The ⁶D terms of g¹³ with Coulomb repulsion in a trap: a test of Hund's second rule by pair counting

13 electrons occupy the 18 states of one l = 4 shell, without spin–orbit coupling. With n_λ the number of pairs of orbital angular momentum λ,
H = 100 n₀ + 37 n₁ + 25 n₂ − 2 n₃ − 5 n₄ − 21 n₅ − 14 n₆ − 21 n₇ + 26 n₈,
scaled and rounded from Coulomb repulsion between nodeless oscillator orbitals, less its monopole part. Bound E, the lowest of the two ⁶D terms, and compare it with the term that Hund's rules pick.

Bounds are rounded outwards (lower ones down, upper ones up), the certificate's collected terms down, and the distance to Hund's term up. Gaps and percentages come from the printed numbers.

Hund's term ⁶N occurs once and contains the determinant with m = 4, …, −4 up and m = 4, 3, 2, 1 down. That has n₀ = 4/9, n₁ = 13/3, n₂ = 20/9, n₃ ≈ 10.62, n₄ = 4, n₅ ≈ 17.57, n₆ = 52/9, n₇ ≈ 25.48 and n₈ = 68/9, so, from the unrounded numbers, E(⁶N) ≈ −569.404.

Minimizing ⟨H⟩ over mean n_λ ≥ 0, under conditions that every state obeys, bounds E from below. Of the 78 pairs, spin 5/2 makes Y = n₁ + n₃ + n₅ + n₇ = S(S + 1)/2 + 3·13·11/8 = 58 triplets. L = 2 fixes X = 2 n₁ + 6 n₂ + 12 n₃ + 20 n₄ + 30 n₅ + 42 n₆ + 56 n₇ + 72 n₈ at 6 + 13·11·20 = 2866. So E ≥ −1498.0, at n₅ = 47, n₆ = 20 and n₇ = 11. The squares of the charge and spin multipoles of rank k ≤ 8 can't be negative: G_k = 13 + 2 Σ R_k n_λ ≥ 0 and G′_k = 39 + 2 (Σ_(λ odd) − 3 Σ_(λ even)) R_k n_λ ≥ 0, with the 6j symbol R_k = 9(−1)^λ{4 4 λ; 4 4 k}. The five holes form pairs too. In a channel of w = 2λ + 1 (singlet) or 3(2λ + 1) (triplet) states, reordering the operators counts h_λ = n_λ + w(1 − 2·13/18) ≥ 0 of them, so n₀ ≥ 4/9, n₁ ≥ 4, n₂ ≥ 20/9, n₃ ≥ 28/3, n₄ ≥ 4, n₅ ≥ 44/3, n₆ ≥ 52/9, n₇ ≥ 20 and n₈ ≥ 68/9. With v particles unpaired (the seniority), the quasi-spin Casimir gives n₀ = (13 − v)(7 − v)/36. Only v = 5 occurs here, so n₀ = 4/9.

Each step imposes the violated condition that raises the bound most. Only the closest runners-up are named, and bounds come from the unrounded minima.
1. G₂ = 13 + (1540 n₀ + 1309 n₁ + 883 n₂ + 334 n₃ − 230 n₄ − 665 n₅ − 791 n₆ − 392 n₇ + 784 n₈)/770 is −53.7 there. Imposing G₂ ≥ 0 gives E ≥ −860.2, at n₂ ≈ 5.01, n₃ ≈ 16.18, n₄ ≈ 14.99 and n₇ ≈ 41.82. In its place, n₈ ≥ 68/9 would give −1195.8, n₁ ≥ 4 would give −1266.0 and G′₆ (which was −27) would give −1301.7.
2. G₄ = 13 + (2002 n₀ + 1001 n₁ − 299 n₂ − 949 n₃ − 467 n₄ + 581 n₅ + 721 n₆ − 784 n₇ + 196 n₈)/1001 is −43.6 there. Imposing G₄ ≥ 0 gives E ≥ −637.0, at n₁ ≈ 1.34, n₂ ≈ 16.59, n₅ ≈ 25.18, n₇ ≈ 31.49 and n₈ ≈ 3.41. In its place, n₈ ≥ 68/9 would give −732.0, n₅ ≥ 44/3 would give −745.3 and G′₇ (which was −21) would give −790.8.
3. Imposing n₀ ≥ 4/9 gives E ≥ −618.0, at n₀ = 4/9, n₁ ≈ 1.10, n₂ ≈ 16.44, n₅ ≈ 24.85, n₇ ≈ 32.06 and n₈ ≈ 3.12. In its place, G₆ (which was −29) would give −622.8.
4. G₆ = 13 + (2860 n₀ − 143 n₁ − 1469 n₂ + 442 n₃ + 1030 n₄ − 1205 n₅ + 601 n₆ − 152 n₇ + 16 n₈)/1430 is −27.4 there. Imposing G₆ ≥ 0 gives E ≥ −604.2, at n₀ = 4/9, n₂ ≈ 3.14, n₃ ≈ 18.66, n₅ ≈ 20.92, n₆ ≈ 7.26, n₇ ≈ 18.42 and n₈ ≈ 9.16. In its place, G′₂ (which was −66) would give −604.3.
5. Imposing n₁ ≥ 4 gives E ≥ −599.7, at n₀ = 4/9, n₁ = 4, n₂ ≈ 5.68, n₃ ≈ 11.87, n₅ ≈ 14.87, n₆ ≈ 9.66, n₇ ≈ 27.26 and n₈ ≈ 4.21. In its place, G₇ (which was −12) would give −600.1.
6. Imposing n₈ ≥ 68/9 gives E ≥ −594.4, at n₀ = 4/9, n₁ = 4, n₂ ≈ 1.84, n₃ ≈ 8.19, n₄ ≈ 10.16, n₅ ≈ 21.68, n₇ ≈ 24.12 and n₈ = 68/9. In its place, G₃ (which was −9.2) would give −597.6.
7. Imposing n₂ ≥ 20/9 gives E ≥ −584.9, at n₀ = 4/9, n₁ = 4, n₂ = 20/9, n₃ ≈ 8.08, n₄ = 88/9, n₅ ≈ 21.66, n₇ ≈ 24.25 and n₈ = 68/9. In its place, n₆ ≥ 52/9 would give −591.3.
8. Imposing n₆ ≥ 52/9 gives E ≥ −569.4, at n₀ = 4/9, n₁ = 4, n₂ = 20/9, n₃ ≈ 11.64, n₄ = 4, n₅ ≈ 20.54, n₆ = 52/9, n₇ ≈ 21.83 and n₈ = 68/9. In its place, G₅ (which was −9.7) would give −573.4.
Now all 25 hold. For a certificate, subtract the conditions with rounded multipliers, collect terms, and give all 78 pairs the lowest coefficient:
H ≥ H − 12.315 G₂ − 73.333 h₀ − 21.727 h₁ − 23.515 h₈ − 9.8485 h₂ − 3.6667 h₆ + 7.3636 (Y − 58) + 0.16793 (X − 2866)
≥ −728.231 + 2.037 n₀ + 2.036 n₁ + 2.036 n₂ + 2.036 n₃ + 2.037 n₄ + 2.037 n₅ + 2.037 n₆ + 2.037 n₇ + 2.037 n₈
≥ −728.231 + 78·2.036 ≥ −569.5. The unrounded certificate, which isn't printed, proves the stronger −569.4.

The best ⁶D vector in 11 determinants, with n_λ ≈ 0.44, 4.52, 2.22, 11.73, 4.00, 19.30, 5.78, 22.45, 7.56, gives E ≤ −537.6. Its excess of 31.9 over −569.5 comes from the certificate's terms (multiplier times value in the unrounded state), led by 12.315·1.67 for G₂ (64%) and 21.727·0.516 for h₁ (35%). The other 1% is rounding and smaller terms. The linear program (7 ms) leaves a gap of 99.7% of 31.9, that vector's distance to ⁶N. For O cubic in the fermion operators, O†O + OO† ≥ 0 has no three-body part. These T1 and T2 conditions (0.2 s) raise the bound to −550.4 (gap 40%).
So 19.0 ≤ E − E(⁶N) ≤ 31.9, with the lower bound from the run with T1 and T2, whose own certificate isn't printed. The ⁶D terms obey Hund's second rule, as is proved from step 8 on.

Lower and upper bounds on the lowest term of each of these types, measured from ⁶N:
term | how many | linear program | + T1, T2 | at most
⁶S | 1 | 1.0 | 20.9 | 85.7
⁶D | 2 | 0.0 | 19.0 | 31.9
⁶F | 1 | −1.0 | 17.4 | 65.9
⁶G | 2 | −2.3 | 15.3 | 26.1
⁶H | 1 | −4.0 | 12.8 | 58.6
⁶I | 2 | −6.0 | 9.8 | 38.6
⁶K | 1 | −8.4 | 6.4 | 20.5
⁶L | 1 | −11.1 | 2.5 | 41.3